Closed-form bounds for an acyclic C₁₃H₁₅ radical in the Hubbard model

The molecule is C₁₃H₁₅, with the SMILES [CH2]C=CC(=CC=C)C=C(C=C)C=C. Its 13 carbons, numbered in that order, have one π orbital each, and the 12 bonds are 1–2–…–7, 8–9–10–11, 12–13, 4–8 and 9–12. The Hamiltonian is H = −t Σ hᵢⱼ + U Σ nᵢ↑nᵢ↓, where hᵢⱼ = Σσ (c†ᵢσ cⱼσ + h.c.) hops along a bond. Here t = 1 and U = 2, so energies are in units of t.

We bracket E₀, the lowest energy of this finite lattice model with 13 π electrons, from the bond graph and its spectrum. Working figures are rounded, while bounds come from interval arithmetic.

Bounds are rounded outwards (lower ones down, upper ones up), and working figures to the nearest. Gaps and percentages come from the printed bounds.

The graph is bipartite, with the seven atoms 1, 3, 5, 7, 8, 10 and 12 on one sublattice and six on the other, so by Lieb's theorem the ground state has spin 1/2. Its adjacency matrix A has one zero eigenvalue, and the others are ±x, where y = x² solves y⁶ − 12y⁵ + 53y⁴ − 108y³ + 104y² − 42y + 4 = 0. So x = 2.1576, 1.7919, 1.4142, 1 (twice) and 0.3658. Dropping the repulsion gives E₀ ≥ −2Σx ≥ −15.460.

At half filling the repulsion equals Σ(nᵢ − 1)². Give each atom all of its repulsion and half of each hop. Its d neighbours act as one orbital with hopping √d/2, so that star's lowest energy is 0.5 − √(0.25 + d). With four of degree 1, seven of degree 2 and two of degree 3, E₀ ≥ −4×0.6181 − 7×1.0000 − 2×1.3028 = −12.0780.

Langer and Mattis's bound splits H − 6.5 by spin, into two copies of Tσ + 0.5Σsᵢ(nᵢσ − ½), where Tσ is one spin's hopping and sᵢ = 2nᵢ,−σ − 1 = ±1 is conserved. With s the diagonal matrix of those signs, each is at least −½tr√(A² + 0.25 − 0.5(As + sA)). Changing sign on one sublattice reverses only the last term, so by concavity it can be dropped:
E₀ ≥ 6.5 − tr√(A² + 0.25) ≈ 6.5 − 2(2.2148 + 1.8604 + 1.5000 + 2×1.1180 + 0.6195) − 0.5 = −10.8614, and the certified bound is E₀ ≥ −10.862.

Counting closed walks avoids the eigenvalues. From tr A² = 24, Jensen's inequality gives E₀ ≥ 6.5 − 13√(24/13 + 0.25) ≥ −12.322. The graph has 12 bonds, 13 two-bond paths, 14 three-bond paths and two three-armed stars, so tr A⁴ = 2×12 + 4×13 = 76 and tr A⁶ = 2×12 + 12×13 + 6×14 + 12×2 = 288. The Gauss rule with these moments of y = x² has nodes at the roots of 103y² − 480y + 284, 0.6955 and 3.9647, with weights 8.4243 and 4.5757. It can only overestimate √(y + 0.25), whose fourth derivative is negative, so E₀ ≥ −11.086, which recovers 85% of the 1.460 that Jensen lost.

For upper bounds, let the two spins fill the negative levels of −A with opposite staggered potentials ±Δ. At Δ = 0.4, with ω = √(x² + Δ²), each eigenvalue ±x contributes −x²/ω to the hopping energy and Δ/ω to the total staggered moment.

x | eigenvalues | ω | x²/ω | Δ/ω
2.1576 | 2 | 2.1944 | 2.1214 | 0.1823
1.7919 | 2 | 1.8360 | 1.7489 | 0.2179
1.4142 | 2 | 1.4697 | 1.3608 | 0.2722
1.0000 | 4 | 1.0770 | 0.9285 | 0.3714
0.3658 | 2 | 0.5420 | 0.2469 | 0.7380
0.0000 | 1 | 0.4000 | 0.0000 | 1.0000

The hopping energy is −14.6700, and the moment per atom is m = 0.40818. Each atom's double occupancy is (1 − mᵢ²)/4, and uneven moments only lower the total, so this spin-density wave's repulsion is at most 6.5(1 − m²) ≈ 5.4170, and E₀ ≤ −9.252. A self-consistent unrestricted determinant reaches −9.320, with |n↑ − n↓| = 0.59 (1, 7), 0.49 (11, 13), 0.47 (3, 5), 0.43 (8), 0.32 (2, 6), 0.31 (10, 12), 0.30 (9) and 0.27 (4) on the atoms in brackets.

A product of singlets puts the two-electron ground state on 2–3, 4–5, 6–7, 8–9, 10–11 and 12–13 (1 − √5 = −1.2361 each), and leaves one electron on atom 1. The other six bonds average to zero, so E₀ ≤ −7.416.

With the unrestricted determinant, −10.862 ≤ E₀ ≤ −9.320, a gap of 17% of that state's binding energy from separate atoms. The ground state is also a trial state at any other U′, with energy E₀ + (U′ − 2)D, where D = Σ⟨nᵢ↑nᵢ↓⟩. Langer and Mattis's bound is −15.460 at U′ = 0 and −6.352 at U′ = 6, so (−6.352 + 9.320)/4 ≤ D ≤ (−9.320 + 15.460)/2. The mean double occupancy D/13 therefore lies between 0.057 and 0.237.